Weighted cluster bounds for the extended Hubbard model on a chain with triangles, four-rings, pentagons and four sites per cell at n = 3/2

Spin-½ electrons move on an infinite one-dimensional lattice with sites A, B, C and D in each cell. Each cell's bonds, with the far end's cell offset in brackets, are of five types:
  α: A–B
  β: A–C, A–D
  γ: C–D
  δ: A–C(1), D–A(1)
  ζ: B–B(1)
Coordination numbers are 5 for A, and 3 for B, C and D.

  H = Σ_bonds [−t T_ij + V n_i n_j] + Σ_sites U d_i,

with T_ij = Σ_σ (c†_iσ c_jσ + h.c.), n_i = n_i↑ + n_i↓ and d_i = n_i↑ n_i↓. Here t = 1, V = 0.5 and U = 8. There are n = 3/2 electrons per site, or 6 per cell, and e is the ground-state energy per site. How well do clusters of 2 to 8 sites bound e from below?

Bounds are rounded outwards (lower ones down, upper ones up), and levels are rounded down unless marked “about”. Unless stated otherwise, gaps and percentages come from the printed numbers.

Single bonds. Sharing each site's terms equally among its bonds writes H − μ Σ n_i, with μ = 11.5, as a sum of two-site operators h.
  α, 1 per cell (1 = A, 2 = B): h = −T_12 + 0.5 n_1 n_2 + 1.6 d_1 + (8/3) d_2 − 2.3 n_1 − (23/6) n_2. With N = 0 to 4 electrons the lowest levels are 0, −46/15 − (1/30)√1429 ≥ −4.3268, −7.0833, −91/15 − (1/30)√949 ≥ −7.0936 and −6.
  β, 2 per cell (1 = A, 2 = C): the same h as α.
  γ, 1 per cell (1 = C, 2 = D): h = −T_12 + 0.5 n_1 n_2 + (8/3)(d_1 + d_2) − (23/6)(n_1 + n_2). The levels are 0, −29/6, −73/12 − (1/12)√745 ≥ −8.3579, −53/6 and −8.
  δ, 2 per cell (1 = A, 2 = C): the same h as α.
  ζ, 1 per cell (1 = B, 2 = B): the same h as γ.
A cell has ⟨Σ n_i⟩ = 6, so e ≥ [−7.0936 + 2 × (−7.0936) − 8.8334 + 2 × (−7.0936) − 8.8334 + 11.5 × 6]/4 = 3.9663.

Upper bounds come from trial states. Uncorrelated sites, filled at random so as to minimize just the on-site terms, have energy 5.96875. A Hartree–Fock state in a doubled cell (local spins up to 0.34, hardly any net spin, densities that differ by up to 0.27 on equivalent sites) gives e ≤ 5.0605. Matrix-product states of bond dimension 16, 40 and 100 give e ≤ 4.9479, 4.9166 and 4.9067. A gap is the distance from a lower bound to 4.9067, relative to the energy 5.96875 − 4.9067 ≈ 1.0621 gained over the uncorrelated sites.

Anderson's clusters. Averaging a ground state over the lattice's symmetries keeps its energy and gives equivalent terms equal means. The equivalent sites are C ~ D. So if a cluster operator h has the same total coefficient, for each type of term, as one cell of H − μ Σ n_i, then 4e − 6μ = ⟨h⟩, which is at least the lowest level λ of h over all sectors of particle number and Sᶻ. Each bound has its own best μ, and a cluster's means refer to a mixture of the lowest states of h with the right density. Several clusters (I, II, …) may share h, and then their λ add. In equal sharing, each of them counts once for every symmetric copy that it has per cell. The table gives the lower bound on e when each total is shared equally, and when the shares are optimized. Sites are named by position, so B1 is site B of cell 1.
row | sites | shape | bonds | largest sector | equal weights | optimized | gap | seconds
(a) | A0 C0 D0; A0 B0 C1; A0 B0 B1 | triangle; path; path | 2β 1γ; 1α 1δ; 1α 1ζ | 9 | 4.1486 | 4.5265 | 36% | 0.2
(b) | A0 C0 D0; A0 B0 B1; A0 C1 D1 | triangle; path; path | 2β 1γ; 1α 1ζ; 1γ 1δ | 9 | 3.8848 | 4.4774 | 40% | 0.2
(c) | A0 B0 C0 D0; A0 B0 B1 C1 | triangle, one dangling site; path | 1α 2β 1γ; 1α 1δ 1ζ | 36 | 4.3841 | 4.5531 | 33% | 0.2
(d) | A0 C0 D0 A1; B0 A1 B1 B2 | triangle, one dangling site; star | 2β 1γ 1δ; 1α 2ζ | 36 | 4.2217 | 4.5891 | 30% | 0.2
(e) | A0 B0 C0 D0 C1; A0 B0 C0 D0 B1 | triangle, two dangling sites; triangle, two dangling sites | 1α 2β 1γ 1δ; 1α 2β 1γ 1ζ | 100 | 4.2124 | 4.6077 | 28% | 0.6
(f) | A0 B0 C0 D0 A1; B0 A1 B1 B2 B3 | triangle, two dangling sites; tree | 1α 2β 1γ 1δ; 1α 3ζ | 100 | 4.2248 | 4.6309 | 26% | 0.6
(g) | A0 B0 C0 D0 A1 B1 | triangle, 5-ring | 2α 2β 1γ 1δ 1ζ | 400 | 4.5405 | 4.6987 | 20% | 0.8
(h) | A0 B0 C0 D0 A1 B1 C1 | triangle, 4-ring, two 5-rings | 2α 3β 1γ 2δ 1ζ | 1225 | 4.6507 | 4.7351 | 16% | 2
(i) | A0 B0 A1 B1 C1 D1 B2 | triangle, 5-ring, one dangling site | 2α 2β 1γ 1δ 2ζ | 1225 | 4.4949 | 4.7215 | 17% | 2
(j) | A0 B0 C0 D0 A1 B1 C1 D1 | two triangles, 4-ring, two 5-rings | 2α 4β 2γ 2δ 1ζ | 4900 | 4.6137 | 4.7482 | 15% | 9
(k) | A0 B0 A1 B1 C1 D1 A2 B2 | triangle, two 5-rings | 3α 2β 1γ 2δ 2ζ | 4900 | 4.7165 | 4.7674 | 13% | 9
With equal weights (e), (f), (i) and (j) each lose to some smaller cluster. Optimized, (h) with 7 sites beats every equal-weight row. At equal size, optimized (k) beats (j) despite having fewer bonds.

Number the sites as listed, from 1. Row (c) has bonds α 12, β 13 14, γ 34 in I and α 12, δ 14, ζ 23 in II. Its optimized weights, at μ = 11.31, round to
  h on I = −0.04 T_12 − 2(T_13 + T_14)/2 − T_34 + 1.38 d_1 + 0.16 d_2 + 1.01(d_3 + d_4)/2 + 0.35 n_1 n_2 + (n_1 n_3 + n_1 n_4)/2 + 0.5 n_3 n_4 − 4.1 n_1 − 0.64 n_2 − 6.03(n_3 + n_4)/2.
  h on II = −0.96 T_12 − 2 T_14 − T_23 + 6.62 d_1 + 7.48 d_2 + 0.36 d_3 + 14.99 d_4 + 0.15 n_1 n_2 + n_1 n_4 + 0.5 n_2 n_3 − 7.21 n_1 − 9.34 n_2 − 1.33 n_3 − 16.59 n_4.
With 0, 1, 2, … electrons the lowest levels are about 0.00, −5.47, −10.25, −11.70, −12.35, −12.423, −12.424, −12.425, −11.59 on I; 0.00, −17.00, −26.82, −34.03, −36.89, −37.225, −37.224, −36.22, −32.89 on II. The proved minima give e ≥ [−12.4254 − 37.2254 + 11.31 × 6]/4 = 4.5523. A separate certificate, not shown, has less rounded coefficients, and its own minima over all particle numbers give 4.5531.

Row (d) has bonds β 12 13, γ 23, δ 34 in I and α 23, ζ 13 34 in II. Its optimized weights, at μ = 11.41, round to
  h on I = −T_12 − T_13 − T_23 − 2 T_34 + 2.05 d_1 + 3.75 d_4 + 1.72 d_2 + 14.28 d_3 − 0.35 n_1 n_2 + 1.35 n_1 n_3 + 0.5 n_2 n_3 + n_3 n_4 − 3.84 n_1 − 5.04 n_4 − 2.71 n_2 − 20.11 n_3.
  h on II = −T_23 − (T_13 + T_34)/2 + 2.2 d_2 + 0.8(d_1 + d_4)/2 + 7.2 d_3 + 0.5 n_2 n_3 + 0.5(n_1 n_3 + n_3 n_4)/2 − 2.53 n_2 − 1.62(n_1 + n_4)/2 − 9.79 n_3.
The levels are about 0.00, −20.49, −28.76, −31.66, −34.09, −34.639, −34.641, −34.17, −31.60 on I; 0.00, −9.98, −13.84, −14.80, −15.18, −15.419, −15.465, −15.01, −13.68 on II. The proved minima give e ≥ [−34.6415 − 15.4649 + 11.41 × 6]/4 = 4.5884. A separate certificate with less rounded coefficients gives 4.5891.

Row (g) has bonds α 12 56, β 13 14, γ 34, δ 45, ζ 26. In its certificate, at μ = 11.49, h is the sum over rows of the coefficient times the average of the operators.
operators | equal share | mean at equal shares (uncertified) | optimized coefficient, rounded
T_ij on α bonds, total −1:
  T_12 | 1/2 | 0.58 | −0.49
  T_56 | 1/2 | 0.65 | −0.51
T_ij on β bonds, total −2:
  T_13 | 1/2 | 0.28 | −0.76
  T_14 | 1/2 | 0.78 | −1.24
d_i on A, total 8:
  d_1 | 1/2 | 0.26 | 2.22
  d_5 | 1/2 | 0.27 | 5.78
d_i on B, total 8:
  d_2 | 1/2 | 0.55 | 4.13
  d_6 | 1/2 | 0.54 | 3.87
d_i on C and D, total 16:
  d_3 | 1/2 | 0.92 | 0.83
  d_4 | 1/2 | 0.38 | 15.17
n_i n_j on α bonds, total 0.5:
  n_1 n_2 | 1/2 | 1.85 | 0.04
  n_5 n_6 | 1/2 | 1.73 | 0.46
n_i n_j on β bonds, total 1:
  n_1 n_3 | 1/2 | 2.35 | −0.04
  n_1 n_4 | 1/2 | 1.59 | 1.04
n_i on A, total −11.49:
  n_1 | 1/2 | 1.24 | −4.02
  n_5 | 1/2 | 1.17 | −7.47
n_i on B, total −11.49:
  n_2 | 1/2 | 1.54 | −5.6
  n_6 | 1/2 | 1.53 | −5.89
n_i on C and D, total −22.98:
  n_3 | 1/2 | 1.92 | −2.14
  n_4 | 1/2 | 1.34 | −20.84
The terms that leave no choice add −T_34 − 2 T_45 − T_26 + 0.5 n_3 n_4 + n_4 n_5 + 0.5 n_2 n_6.
The levels are about 0.00, −21.28, −30.55, −37.18, −42.30, −46.07, −48.44, −49.53, −50.143, −50.149, −49.72, −48.74, −45.92. The proved minimum gives e ≥ [−50.1487 + 11.49 × 6]/4 ≥ 4.6978. A separate certificate with less rounded coefficients gives 4.6987. Equal weights let ⟨n_1 n_3⟩ exceed ⟨n_1 n_4⟩ by 0.76, and the optimum brings both to about 1.92.

Reweighting (g) gains 0.1582, or 43% of its gap at equal weights. By the unrounded bounds of separate runs, reweighting only n_i gives 72% of that gain, only d_i gives 69%, only n_i n_j gives 51% and only T_ij gives 12%. Reweighting all but n_i gives 84%, all but d_i gives 87%, all but n_i n_j gives 98% and all but T_ij gives 94%.

The gap 0.2080 of (g) splits among the terms of H by the difference of their uncertified means:
term | coefficient per site | mean in the bound | in the best trial state | part of the gap
T_ij on α bonds | −0.25 | 0.6000 | 0.7328 | −0.0332
T_ij on β bonds | −0.5 | 0.5753 | 0.4950 | 0.0402
T_ij on γ bonds | −0.25 | 0.2239 | 0.2565 | −0.0082
T_ij on δ bonds | −0.5 | 0.9429 | 0.8076 | 0.0677
T_ij on ζ bonds | −0.25 | 0.8818 | 0.6129 | 0.0672
d_i on B | 2 | 0.5244 | 0.5489 | 0.0490
n_i n_j on δ bonds | 0.25 | 1.8569 | 1.8878 | 0.0077
n_i n_j on ζ bonds | 0.125 | 2.1286 | 2.3049 | 0.0220
Five smaller terms, not listed, make up −0.0045. These approximate parts add up to 0.2079.

Result: 4.7674 ≤ e ≤ 4.9067, a gap of 13%. The lower bound comes from row (k), by a separate certificate that is not shown. The best mean-field energy found, 5.0605, is too high by 0.1538 to 0.2931.